Effective mass along ∇z from the ground state's density, in an orthorhombic lattice with space group Pmm2

In the infinite continuum, H = −∇² + (∇²√ρ)/√ρ has ground state √ρ, where

ρ = 1 + 0.1 C₁ − 0.2 C₂ + 0.3 C₃ − 0.25 C₄
C₁ = cos y
C₂ = cos z
C₃ = cos x cos y
C₄ = cos y sin z

The coordinates are the phases of the reciprocal basis vectors, in which ∇² = ∂x² + 0.75∂y² + 1.25∂z². For small k along ∇z the lowest band is φ|k|². Bound φ = m/m*, which is also a mean-field condensate's superfluid fraction at this density.

Bounds are rounded outwards (lower ones down, upper ones up). Percentages come from the printed numbers.

For periodic u, the state √ρ exp(iκ(z + u)) has energy κ²J, where J = ⟨ρ|∇(z + u)|²⟩ is a mean over the cell. The best u is exact to order κ², so φ = min J/1.25. Subdividing the cell proves 0.27 ≤ ρ ≤ 1.73, so φ ≥ 0.27. By Cauchy–Schwarz, any conserved current also gives a lower bound. A uniform one gives φ ≥ 1/⟨1/ρ⟩ ≥ 0.92, and straight streamlines (Leggett) the mean of each line's harmonic mean, φ ≥ 0.96. At fixed z, ρ averages to 1 − 0.2 cos z, so the best u(z) gives the harmonic mean of that, φ ≤ 0.980.

Any u has a residual r = ∇·ρ∇(z + u), and correcting it would lower J by exactly ⟨r (−∇·ρ∇)⁻¹ r⟩. Replacing ρ there by its extremes puts the minimum between J − R/0.27 and J − R/1.73, where R = ⟨r (−∇²)⁻¹ r⟩. These twelve waves are needed, with −∇²f = tf:

wave | t | mean square
f₁ = sin z | 1.25 | 1/2
f₂ = cos y cos z | 2 | 1/4
f₃ = cos y | 0.75 | 1/2
f₄ = cos z | 1.25 | 1/2
f₅ = cos y sin z | 2 | 1/4
f₆ = cos x cos z | 2.25 | 1/4
f₇ = cos x cos y sin z | 3 | 1/8
f₈ = cos 2y cos z | 4.25 | 1/4
f₉ = sin 2z | 5 | 1/2
f₁₀ = cos x cos 2y cos z | 5.25 | 1/8
f₁₁ = cos y cos 2z | 5.75 | 1/4
f₁₂ = cos 2y sin 2z | 8 | 1/4

∇z·∇C₁ = 0, ∇z·∇C₂ = −1.25 f₁, ∇z·∇C₃ = 0 and ∇z·∇C₄ = 1.25 f₂. So u = 0 has r = 0.25 f₁ − 0.3125 f₂ and R = 0.25²×(1/2)/1.25 + 0.3125²×(1/4)/2 ≈ 0.03721, giving 0.889 ≤ φ ≤ 0.983, which gains nothing from below. Next vary u in f₁ and f₂.

−∇·(C₁∇f₁) = (5/4) f₅
−∇·(C₂∇f₁) = (5/4) f₉
−∇·(C₃∇f₁) = (5/4) f₇
−∇·(C₄∇f₁) = −(5/4) f₁₁
−∇·(C₁∇f₂) = (5/8) f₄ + (11/8) f₈
−∇·(C₂∇f₂) = (3/8) f₃ + (13/8) f₁₁
−∇·(C₃∇f₂) = (5/8) f₆ + (11/8) f₁₀
−∇·(C₄∇f₂) = (5/8) f₉ + f₁₂

With coefficients c₁ and c₂, J = 1.25 − 0.25 c₁ + 0.15625 c₂ + 0.625 c₁² + 0.5 c₂². Near its minimum, u = 0.2 f₁ − 0.16 f₂ has J ≈ 1.21280 and
r = 0.0075 f₂ − 0.012 f₃ + 0.01 f₄ − 0.025 f₅ + 0.03 f₆ − 0.075 f₇ + 0.022 f₈ + 0.025 f₉ + 0.066 f₁₀ − 0.1145 f₁₁ − 0.04 f₁₂.
Then R ≈ 0.00137 (its largest parts being 42% from f₁₁, 17% from f₇ and 7.6% from f₁₀), so 0.9661 ≤ φ ≤ 0.9697. The best u has the symmetry of ∇z·∇ρ, and all such waves up to a cutoff give:

symmetrized waves in u | J/1.25 ≤ | φ ≥ | φ ≤ | width/(1 − φ) | time
7 with t ≤ 2 | 0.9701 | 0.9666 | 0.9696 | 9.7% | 1 ms
17 with t ≤ 4.75 | 0.9698 | 0.9673 | 0.9694 | 6.8% | 5 ms
40 with t ≤ 8.25 | 0.96907 | 0.96893 | 0.96905 | 0.39% | 1 ms
90 with t ≤ 15.25 | 0.9690260 | 0.9690192 | 0.9690249 | 0.018% | 2 ms
204 with t ≤ 27.75 | 0.96902354 | 0.96902332 | 0.96902350 | 0.00058% | 8 ms

So 1.03196671 ≤ m*/m ≤ 1.03196691. Second order in ρ − 1 gives 1 − 0.03721/1.25, which is provably too high, by about 3.9% of 1 − φ. Along ∇x, φ lies in [0.9865, 0.9866], so that direction is lighter. Along ∇y, φ lies in [0.9784, 0.9785], so that direction is lighter.

Changing the modulation gives:

ρ | second order | certified φ
1 + 0.05 C₁ − 0.1 C₂ + 0.15 C₃ − 0.125 C₄ | 0.9926 | [0.9924, 0.9925]
1 − 0.2 C₂ + 0.3 C₃ − 0.25 C₄ | 0.9702 | [0.9691, 0.9692]
1 + 0.1 C₁ + 0.3 C₃ − 0.25 C₄ | 0.9902 | [0.9899, 0.9900]
1 + 0.1 C₁ − 0.2 C₂ − 0.25 C₄ | 0.9702 | [0.9694, 0.9695]
1 + 0.1 C₁ − 0.2 C₂ + 0.3 C₃ | 0.9800 | [0.9795, 0.9796]